Casimir bounds for Cr₄ as a square with coupled diagonals

All 4 sites are Cr³⁺ (s = 3/2). H = Σ J Sᵢ·Sⱼ over 6 bonds (model values, cm⁻¹):
J = 20 on 1–3, 2–4
J = 8 on 1–2, 1–4, 2–3, 3–4
Bound E₀, the lowest of its 256 energies, by splitting H into solvable pieces.

Bounds are rounded outwards (lower ones down, upper ones up). Gaps come from the printed bounds.

If H is a sum of pieces, E₀ is at least the sum of their lowest eigenvalues. S(A) sums the spins on the sites A, so S(A)² = Σ s(s+1) + 2Σ Sᵢ·Sⱼ. Two such spins of sizes a and b, coupled to c (written a ⊗ b → c), have S(A)·S(B) = [c(c+1) − a(a+1) − b(b+1)]/2. Images are under the 8 symmetries generated by (2 4) and (1 2)(3 4).

Minimizing each bond, E₀ ≥ −4×8×(3/2)×(3/2 + 1) − 2×20×(3/2)×(3/2 + 1) = −270. That would need S₁·S(2,3,4) = −3×3.75 = −11.25, below its minimum −8.25.

A star is a site with some of its neighbours. A linear program shares the couplings among stars:
  4 S₁·S(2,3) ≥ −4×(3/2)×(3 + 1) = −24 [8 images]
  4 S₁·S₃ ≥ −4×(3/2)×(3/2 + 1) = −15; likewise S₂·S₄
Pairs in several pieces get their full J: 2×4 = 8 on 1–2; 5×4 = 20 on 1–3 (and pairs equivalent by symmetry). So E₀ ≥ −8×24 − 2×15 = −222. No weights do better: ⟨Sᵢ·Sⱼ⟩ = −2.25 on 1–2, 1–4, 2–3, 3–4; −3.75 on 1–3, 2–4 obeys all such inequalities at this energy. But it makes S(1,2,3,4)² = 15 + 2×(−4×2.25 − 2×3.75) = −18, below its minimum 0.

Adding triangles and tetrahedra:
  4 S(1,2,3,4)² ≥ 0
  12 S₁·S₃ ≥ −12×(3/2)×(3/2 + 1) = −45; likewise S₂·S₄
Pairs in several pieces get their full J: 12 + 8 = 20 on 1–3 (and pairs equivalent by symmetry). Subtract the squares' s(s+1) terms, 16×3.75 = 60. So E₀ ≥ −2×45 − 60 = −150.

Any state's mean energy bounds E₀ from above. A collinear state with 2, 3 down frustrates 1–4, 2–3 and gives −2×45 − 2×18 + 2×18 = −90. In a coupled state Sᵢ acts as gᵢS(A) (projection theorem), with g = 1 at first. Joining A to B adds the energy K times the product S(A)·S(B), where K = Σ J gᵢgⱼ over the bonds between them:
  S₂ with S₄, 3/2 ⊗ 3/2 → 0: product (0 − 3.75 − 3.75)/2 = −3.75, K = 20, energy −75.
  S₁ with S₃, 3/2 ⊗ 3/2 → 0: product (0 − 3.75 − 3.75)/2 = −3.75, K = 20, energy −75.
So E₀ ≤ −2×75 = −150, with S = 0.

method | certified E₀ | relative gap to −150.00
6 bonds | ≥ −270.00 | 80%
+ 16 stars | ≥ −222.00 | 48%
+ 5 triangles and tetrahedra | ≥ −150.00 | 0
SDP, ⟨O†O⟩ ≥ 0 for O linear in the spins (2 moments, <0.1 s) | ≥ −150.0001 | <0.001%
SDP, O quadratic (8 moments, <0.1 s) | ≥ −150.0001 | <0.001%
collinear | ≤ −90.00 | 40%
coupled | ≤ −150.00 | 0

The bounds meet: E₀ = −150 cm⁻¹ exactly, and the coupled state minimizes every piece of the last split at once.